Slowest relaxation of a stirred mixture of 4 species

N particles react by
2A ⇌ B + D, k = 3 forward, 27 back
A + B ⇌ B + C, k = 6 forward, 9 back
A + C ⇌ 2B, k = 1 forward, 6 back
A + D ⇌ B + D, k = 3 forward, 9 back
2B ⇌ C + D, k = 4 forward, 2 back
B + D ⇌ C + D, k = 4 forward, 2 back
at rates k·nn′/N, or k·n(n − 1)/N for like reactants. Bound the master equation's least nonzero decay rate Δ, over all compositions, as N → ∞.

All bounds are rounded outwards (lower ones down, upper ones up). The percentage width comes from the printed bounds.

Write dp/dt = −Hp/N. Detailed balance holds at A:B:C:D = 3:1:2:1, so H is similar to a sum of positive terms hᵢⱼ, one for each pair of particles. Two particles: H = [[6,0,0,0,−27,0], [0,1,0,−12,0,0], [0,0,3,0,−9,0], [0,−1,0,20,0,−2], [−6,0,−3,0,40,−2], [0,0,0,−8,−4,4]] on AA,AC,AD,BB,BD,CD; H = [[6,−9], [−6,9]] on AB,BC; and H = 0 on any other pair. So a pair term has norm at most 44.996.

Upper bounds. The fractions obey a′ = −6a² − 6ab − ac − 3ad + 6b² + 9bc + 63bd, b′ = 3a² + 2ac + 3ad − 20b² − 40bd + 6cd, c′ = 6ab − ac + 10b² − 9bc + 4bd − 4cd, d′ = 3a² + 4b² − 27bd − 2cd. Near an equilibrium, linear observables are eigenfunctions up to an error of order 1/√N, so each nonzero eigenvalue x of the linearized dynamics is at least Δ. Among the species present, its matrix is minus the Jacobian. For absent species it is instead minus the rate matrix of one such particle in that background, which counts as lost when a reaction leaves two of them. For example, by composition A:B:C:D,
0:0:1:0 has [[1,0,0,0], [0,9,0,0], [0,0,0,0], [0,0,0,4]], x(x − 1)(x − 4)(x − 9) = 0, so Δ ≤ 1.
0:0:0:1 has [[3,−9,0,0], [−3,40,−2,0], [0,−4,4,0], [0,0,0,0]], x(x³ − 47x² + 257x − 348) = 0, so Δ ≤ 2.192.
3:1:2:1 has [[47,−75,−6,−54], [−25,80,−12,19], [−4,−24,16,4], [−18,19,2,31]]/7, x(49x³ − 1218x² + 6697x − 7504) = 0, so Δ ≤ 1.510.

Lower bounds. H² sums products of pair terms that coincide (≥ 0), share one particle (T) or are disjoint (R ≥ 0). If T + tR ≥ κH for n particles and some fixed t, averaging over the n-subsets of N particles gives T + tR(n − 3)/(N − 3) ≥ κH(N − 2)/(n − 2). For large N the left side is at most H², so Δ ≥ κ/(n − 2).

Lower bounds on Δ as n grows. Knabe's version uses only the n-particle gap ε and the pair term's norm, and the other columns are κ/(n − 2):
n | largest matrix | gap ε of H ≥ | Knabe (ε − 44.996)/(n − 2) | t = 0 | t = 1 | t = 100 | seconds
3 | 18 | 0.9779 | none | fails (≈ −14) | fails (≈ −14) | fails (≈ −14) | 0.03
4 | 33 | 1.971 | none | fails (≈ −7.9) | fails (≈ −6.9) | fails (≈ −3.2) | 0.02
5 | 54 | 2.988 | none | fails (≈ −5.3) | fails (≈ −4.2) | fails (≈ −0.57) | 0.03
7 | 118 | 5.087 | none | fails (≈ −3.0) | fails (≈ −2.0) | 0.693 | 0.07
10 | 284 | 8.189 | none | fails (≈ −1.7) | fails (≈ −0.75) | 0.955 | 0.3

So 0.955 ≤ Δ ≤ 1, a width of 4.5% of the upper bound. A worst state (uncertified) at n = 10, t = 100 has mean composition 10:<1:90:<1%, against 0:0:100:0% for the best equilibrium above.